Quantum Max Cut on a graph with 9 vertices and 17 edges

On 9 qubits, hᵢⱼ = (1 − SWAPᵢⱼ)/2 projects on a singlet. Bound the top eigenvalue λ of Σ hᵢⱼ over the 17 edges 1–2, 1–7, 1–8, 2–3, 2–5, 3–4, 3–5, 3–9, 4–5, 4–8, 5–6, 5–9, 6–7, 6–8, 7–8, 7–9, 8–9.

Bounds are rounded outwards (lower ones down, upper ones up). Percentages come from the printed bounds, and the share of λ that the matching achieves is rounded down.

Any state's score bounds λ from below. A maximum cut, {1,2,4,6,9} | {3,5,7,8}, misses 1–2, 3–5, 7–8, and scores 14/2 as a product state. Singlets on the matching 1–7, 3–9, 4–8, 5–6 leave 1/4 on the other edges, and score 4 + 13/4 = 7.25.

From above, a star of d edges has Σh ≤ (d+1)/2, so the positive parts of 2⟨h⟩ − 1 form a fractional matching. Its dual, yᵢ + yⱼ ≥ 1 with y = 1/2 on every vertex, gives λ ≤ (17 + 4.5)/2 = 10.75.

Squares of Hermitian operators are nonnegative, and expand by h² = h and {hᵢⱼ, hᵢₖ} = (hᵢⱼ + hᵢₖ − hⱼₖ)/2. Images are under (1 2)(3 7)(4 6)(5 8).
  (2 − (h₁₂ + h₁₇ + h₁₈))² = 4 − 2(h₁₂ + h₁₇ + h₁₈) − 0.5(h₂₇ + h₂₈ + h₇₈), weight 35, 2 images
  (2 − (h₃₄ + h₄₅ + h₄₈))² = 4 − 2(h₃₄ + h₄₅ + h₄₈) − 0.5(h₃₅ + h₃₈ + h₅₈), weight 35, 2 images
  (2 − (h₁₇ + h₆₇ + h₇₈ + h₇₉))² = 4 − 1.5(h₁₇ + h₆₇ + h₇₈ + h₇₉) − 0.5(h₁₆ + h₁₈ + h₁₉ + h₆₈ + h₆₉ + h₈₉), weight 44, 2 images
  (6 − 2(h₁₈ + h₆₈ + h₈₉) − 3h₄₈ − h₇₈)² = 36 − 12(h₁₈ + h₆₈ + h₈₉) − 16.5h₄₈ − 6.5h₇₈ − 3(h₁₄ + h₄₆ + h₄₉) − 2(h₁₆ + h₁₉ + h₆₉) − (h₁₇ + h₆₇ + h₇₉) − 1.5h₄₇, weight 4, 2 images
  (5 − 2(h₃₉ + h₅₉ + h₇₉ + h₈₉))² = 25 − 10(h₃₉ + h₅₉ + h₇₉ + h₈₉) − 2(h₃₅ + h₃₇ + h₃₈ + h₅₇ + h₅₈ + h₇₈), weight 7
The weighted sum is ≥ 0, with constant 2×35×4 + 2×35×4 + 2×44×4 + 2×4×36 + 7×25 = 1375. Dropping non-edges, each coefficient of −h should reach 140:
  1–2: 2×35×2 = 140
  1–7, 2–3: 35×2 + 44×1.5 + 4×1 = 140
  1–8, 2–5: 35×2 + 44×0.5 + 4×12 = 140
  3–4, 6–7: 35×2 + 44×1.5 + 4×1 = 140
  3–5, 7–8: 2×35×0.5 + 44×1.5 + 4×6.5 + 7×2 = 141
  3–9, 7–9: 44×1.5 + 4×1 + 7×10 = 140
  4–5, 6–8: 35×2 + 44×0.5 + 4×12 = 140
  4–8, 5–6: 35×2 + 4×16.5 = 136, short by 4 each
  5–9, 8–9: 44×0.5 + 4×12 + 7×10 = 140
Since h ≤ 1, λ ≤ (1375 + 8)/140 < 9.8786.

Diagonalization certifies 8.96737 ≤ λ ≤ 8.96738. Measured from the lower end, the stars are 20% off and these squares 10%. At level k of a hierarchy, a semidefinite program finds the best sum of squares of degree-k polynomials in Paulis or swaps:
  Pauli level 1 (20 moments): λ ≤ 12.6483, 41% off
  swap level 1 (218 moments): λ ≤ 9.1603, 2.2% off
  Pauli level 2 (218 moments, 0.1 s): λ ≤ 9.0500, 0.92% off
  swap level 1 plus products of two edges (828 moments, 1 s): λ ≤ 8.96738, <0.001% off

Uncertified ⟨h⟩ at swap level 1 (in brackets, the top eigenstate), for one edge of each symmetry class: 0.56 (0.19) on 1–2, 0.64 (0.79) on 1–7, 0.49 (0.58) on 1–8, 0.67 (0.60) on 3–4, 0.09 (0.04) on 3–5, 0.59 (0.54) on 3–9, 0.60 (0.62) on 4–5, 0.65 (0.62) on 4–8, 0.58 (0.61) on 5–9. The relaxation puts 12.273 on the 36 pairs within {1…9}, where a total spin ≥ 1/2 allows (9 − 1)(9 + 3)/8 = 12. That constraint alone gives 9.0628, closing 51% of the gap.

Total spin 9/2 scores 0. For each lower total spin S, the top eigenvalue, and its bound from swap level 1 with ⟨hS²⟩ = S(S+1)⟨h⟩ imposed:
  S = 7/2, irrep [8,1], dimension 9 − 1 = 8: x/2 ≈ 3.482, where x⁴ − 18x³ + 115x² − 307x + 288 = 0; bound 3.483
  S = 5/2, irrep [7,2], dimension 36 − 9 = 27: 6.140; bound 6.201
  S = 3/2, irrep [6,3], dimension 84 − 36 = 48: 7.807; bound 8.013
  S = 1/2, irrep [5,4], dimension 126 − 84 = 42: 8.967; bound 9.058
Only S = 1/2 has a bound reaching λ.

By the printed squares alone, the matching achieves 7.25/9.8786 ≥ 73.3% of λ.